Four bosons in a double well, in one dimension

Four bosons (ħ = m = 1) move in the continuum on the whole line, in the potential v(x) = −6 exp(−(x + 1.5)²) − 6.5 exp(−(x − 1.5)²). They have the softened dipolar repulsion w(r) = 0.5/(r² + 0.5625)^(3/2). E is the lowest level, and E′ the second level.

Bounds, including those on v, orbital energies and Onsager's cost, are rounded outwards (lower ones down, upper ones up). Gaps and the percentage recovered come from the printed numbers.

Cutting the line at ±6 with Neumann conditions can only lower E, and v ≥ −0.001 outside. With one, two, three or four particles out there, their repulsion dropped and the rest bounded as below, the energy is at least −13.472 − 0.001 = −13.473, −9.340 − 2 × 0.001 = −9.342, −4.895 − 3 × 0.001 = −4.898 or −4 × 0.001 = −0.004. So a lower bound for |x| < 6 holds on the whole line, up to −13.473.

Inside the cuts, orbitals 1 to 5 have energies of at least −4.895, −4.466, −2.215, −1.788, −0.470. Dropping w gives E ≥ −4 × 4.895 = −19.580.

Onsager: w is positive definite, so the four particles with countercharges 1.2 and 1.7 at −1.5 and 1.5 have energy ≥ 0, self-terms included. In place of their repulsion, v gains 1.2w(|x + 1.5|) + 1.7w(|x − 1.5|), at a cost of ½(4 + 1.2² + 1.7²)w(0) + 2.04w(3) ≤ 4.971. The new levels inside the cuts give E ≥ −4 × 3.417 − 4.971 = −18.639, recovering 39% of w's effect (about 2.42).

A preliminary trial state gives E ≤ −17.15. Bazley's inequality w ≥ P[P(w + c)⁻¹P]⁻¹P − c holds for any projection P and shift c > 0. If P keeps the orbital products with energy under the cutoff −17.15 + 6c, all others stay at or above −17.15, and a finite matrix gives the bound. Projected singly, the pairs in the orbitals (1,1,1,1), even or odd under exchange, would trade means for harmonic means:
pair | number | ⟨w⟩ | 1/⟨1/(w + 0.15)⟩ − 0.15
(1,1) even | 6 | 0.762 | 0.589
First order is about −19.580 + 6 × 0.762 ≈ −15.008. The cutoff −16.25 keeps eight states and gives −17.471. The best trial state's main configurations in the first eight orbitals have these uncertified weights.
orbitals | energy | in that matrix's lowest state | in the best trial state
(1,1,2,2) | −2 × 4.895 − 2 × 4.466 = −18.722 | 0.9193 | 0.9366
(1,1,1,2) | −3 × 4.895 − 4.466 = −19.151 | 0.0785 | 0.0547
(1,1,2,5) | −2 × 4.895 − 4.466 − 0.470 = −14.726 | left out | 0.0020
(1,2,2,2) | −4.895 − 3 × 4.466 = −18.293 | 0.0018 | 0.0011
(1,2,2,5) | −4.895 − 2 × 4.466 − 0.470 = −14.297 | left out | 0.0010
(1,1,4,4) | −2 × 4.895 − 2 × 1.788 = −13.366 | left out | 0.0008
(2,2,3,3) | −2 × 4.466 − 2 × 2.215 = −13.362 | left out | 0.0007
all others | – | 0.0004 | 0.0031

Rayleigh–Ritz with walls at ±6 gives upper bounds, and gaps are relative to w's effect, 2.42.
c | cutoff | Neumann states | lower | upper | gap | time
0.15 | −16.25 | 8 | −17.48 | −17.12 | 15% | 50 ms
0.5 | −14.15 | 21 | −17.31 | −17.13 | 7.4% | 60 ms
1 | −11.15 | 73 | −17.200 | −17.151 | 2.0% | 70 ms
2 | −5.15 | 439 | −17.1660 | −17.1566 | 0.39% | 0.23 s
3 | 0.85 | 1586 | −17.1602 | −17.1575 | 0.11% | 2.3 s
So −17.1602 ≤ E ≤ −17.1575. Removing particles in turn leaves three particles in [−13.4673, −13.4657], costing 3.6902 to 3.6945, then two particles in [−9.33921, −9.33920], costing 4.12649 to 4.12810, then one particle in [−4.89411, −4.89410], costing 4.44509 to 4.44511.

The same method encloses the other states.
state | bound without w (inside the cuts) | main orbitals and weight | lower | upper | minus E
second level | −19.151 | (1,1,1,2), 92% | −16.876 | −16.863 | [0.2815, 0.2972]
third level | −18.722 | (1,2,2,2), 97% | −16.066 | −16.054 | [1.0915, 1.1062]

Other repulsions give:
w | E | E′ − E
0.05/(r² + 0.5625)^(3/2) | [−19.12273, −19.12223] | [0.21034, 0.21112]
0.125/(r² + 0.5625)^(3/2) | [−18.5750, −18.5734] | [0.1343, 0.1385]
0.25/(r² + 0.5625)^(3/2) | [−18.0119, −18.0075] | [0.0964, 0.1045]
0.75/(r² + 0.5625)^(3/2) | [−16.412, −16.396] | [0.580, 0.614]